Cluster expansion of a lattice gas on the Shastry–Sutherland lattice: how to share the energy among clusters

The infinite Shastry–Sutherland lattice has sites (1,−2), (−2,−1), (2,1), (−1,2), repeated with periods (6,0) and (0,6), with metric R² = x² + y². Each site has an occupation n = 0 or 1, and H = Σ V nᵢnⱼ + Σ W nᵢnⱼnₖ − Σ μ nᵢ, counting each pair once, with couplings labelled by symmetry class. W acts on every image of the triangle (2,1), (−1,2), (1,4) (1 per site).

class | R² | example | pairs per site
1 | 8 | (4,−1) to (2,1) | 1/2
2 | 10 | (2,1) to (−1,2) | 2

Bound the ground-state energy per site, E₀, for (V₁, V₂, W, μ) = (5, 2, 1, 10), (−4, 2, −1, 2) and (4, 2, −1, 5).

With spatial averages θ = ⟨n⟩, P = ⟨nᵢnⱼ⟩ and T = ⟨nᵢnⱼnₖ⟩, the energy per site is E = (1/2)V₁P₁ + 2V₂P₂ + WT − μθ. If a cluster's energy ε averages to E over its symmetry images, then E₀ ≥ min ε. Equal shares divide each coefficient by the number of such terms in the cluster. Optimized shares, from a linear program, move weight between terms that are congruent under the lattice's symmetries. Consistent marginals also allow differences of congruent products that are not in H, which average to zero too. Every bound is checked exactly on all states. The clusters need not be nested, and a site's letter also stands for its value.

sites | cluster | terms in θ, P₁, P₂, T | states up to symmetry
4 | a (1,−2), b (4,−1), c (2,1), d (5,2) | 4, 1, 4, 2 | 9
6 | a (5,−4), b (7,−2), c (4,−1), d (2,1), e (−1,2), f (1,4) | 6, 3, 4, 2 | 24
8 | a (−1,−4), b (1,−2), c (−2,−1), d (4,−1), e (−4,1), f (2,1), g (−1,2), k (1,4) | 8, 4, 8, 4 | 70
10 | a (2,−5), b (−1,−4), c (1,−2), d (−2,−1), e (4,−1), f (2,1), g (8,1), k (5,2), l (7,4), m (4,5) | 10, 3, 12, 6 | 312
12 | a (2,−5), b (−1,−4), c (−5,−2), d (1,−2), e (−2,−1), f (4,−1), g (−4,1), k (2,1), l (−1,2), m (5,2), o (1,4), p (−2,5) | 12, 4, 16, 8 | 1044

The 4-site cluster can be checked by hand. The table below lists its states up to symmetry, with their sums of the terms in θ, P₁, P₂, T, and their energies.
For (5, 2, 1, 10), equal shares for (θ, P₁, P₂, T) are (−5/2, 5/2, 1, 1/2), which gives ε₁ ≥ −11/2. Adding (a + d) − (b + c), which averages to 0, gives ε₁′ ≥ −9/2.
For (−4, 2, −1, 2), equal shares are (−1/2, −2, 1, −1/2), which gives ε₂ ≥ −3. Adding −(1/2)(a + d) + (1/2)(b + c), which averages to 0, gives ε₂′ ≥ −2.
For (4, 2, −1, 5), equal shares are (−5/4, 2, 1, −1/2), which gives ε₃ ≥ −5/2. Adding (5/12)(a + d) − (5/12)(b + c), which averages to 0, gives ε₃′ ≥ −5/3.

abcd | sums of its terms | 2ε₁ | 2ε₁′ | 2ε₂ | 2ε₂′ | 4ε₃ | 6ε₃′
0000 | 0, 0, 0, 0 | 0 | 0 | 0 | 0 | 0 | 0
0001 | 1, 0, 0, 0 | −5 | −3 | −1 | −2 | −5 | −5
0010 | 1, 0, 0, 0 | −5 | −7 | −1 | 0 | −5 | −10
0011 | 2, 0, 1, 0 | −8 | −8 | 0 | 0 | −6 | −9
0110 | 2, 1, 0, 0 | −5 | −9 | −6 | −4 | −2 | −8
0111 | 3, 1, 2, 1 | −5 | −7 | −4 | −3 | −1 | −4
1001 | 2, 0, 0, 0 | −10 | −6 | −2 | −4 | −10 | −10
1011 | 3, 0, 2, 0 | −11 | −9 | 1 | 0 | −7 | −8
1111 | 4, 1, 4, 2 | −5 | −5 | −2 | −2 | 0 | 0

For (5, 2, 1, 10), take vacancies only where y ≡ 1, 5 mod 9 (12-site cell). Its moments (θ, P₁, P₂, T) are (2/3, 1/3, 1/3, 0), so E₀ ≤ −9/2. The table gives a lowest state of each cluster under equal shares, and its lower bounds. Gaps, in brackets, are relative to the ordering energy (a uniformly random configuration’s energy minus this one’s), −13/4 + 9/2 = 5/4. Consistent marginals gain nothing over optimized shares on these clusters.

sites | lowest state | equal | optimized
4 | 1011 | −11/2 (80%) | −9/2
6 | 110011 | −5 (40%) | −9/2
8 | 10111101 | −21/4 (60%) | −9/2
10 | 1101111011 | −35/6 (107%) | −9/2
12 | 111001100111 | −17/3 (93%) | −9/2

So E₀ = −9/2. On 4 sites equal shares pick 1011, which, averaged over the cluster's symmetries, gives ⟨b⟩ = 1/2 but ⟨a⟩ = 1, although these are congruent.

For (−4, 2, −1, 2), take particles only where x ≡ 0 mod 2 (4-site cell). Its moments are (1/2, 1/2, 0, 0), so E₀ ≤ −2. Gaps, in brackets, are relative to the ordering energy, −5/8 + 2 = 11/8. Consistent marginals gain nothing over optimized shares on these clusters. An entry “same” repeats the bound to its left.

sites | lowest state | equal | optimized
4 | 0110 | −3 (73%) | −2
6 | 110011 | −8/3 (48%) | −2
8 | 00111100 | −2 | same
10 | 0110110110 | −11/5 (15%) | −2
12 | 011100001110 | −2 | same

So E₀ = −2.

For (4, 2, −1, 5), take particles only where y ≡ 1, 5 mod 9 (12-site cell). Its moments are (1/3, 0, 0, 0), so E₀ ≤ −5/3. Gaps, in brackets, are relative to the ordering energy, −9/8 + 5/3 = 13/24. Consistent marginals gain nothing over optimized shares on these clusters.

sites | lowest state | equal | optimized
4 | 1001 | −5/2 (154%) | −5/3
6 | 110011 | −2 (62%) | −5/3
8 | 10011001 | −5/2 (154%) | −5/3
10 | 1001011001 | −5/2 (154%) | −5/3
12 | 111001100111 | −7/3 (123%) | −5/3

So E₀ = −5/3.

The linear programs for the two largest clusters took 0.1 s on 10 sites and 0.4 s on 12 sites.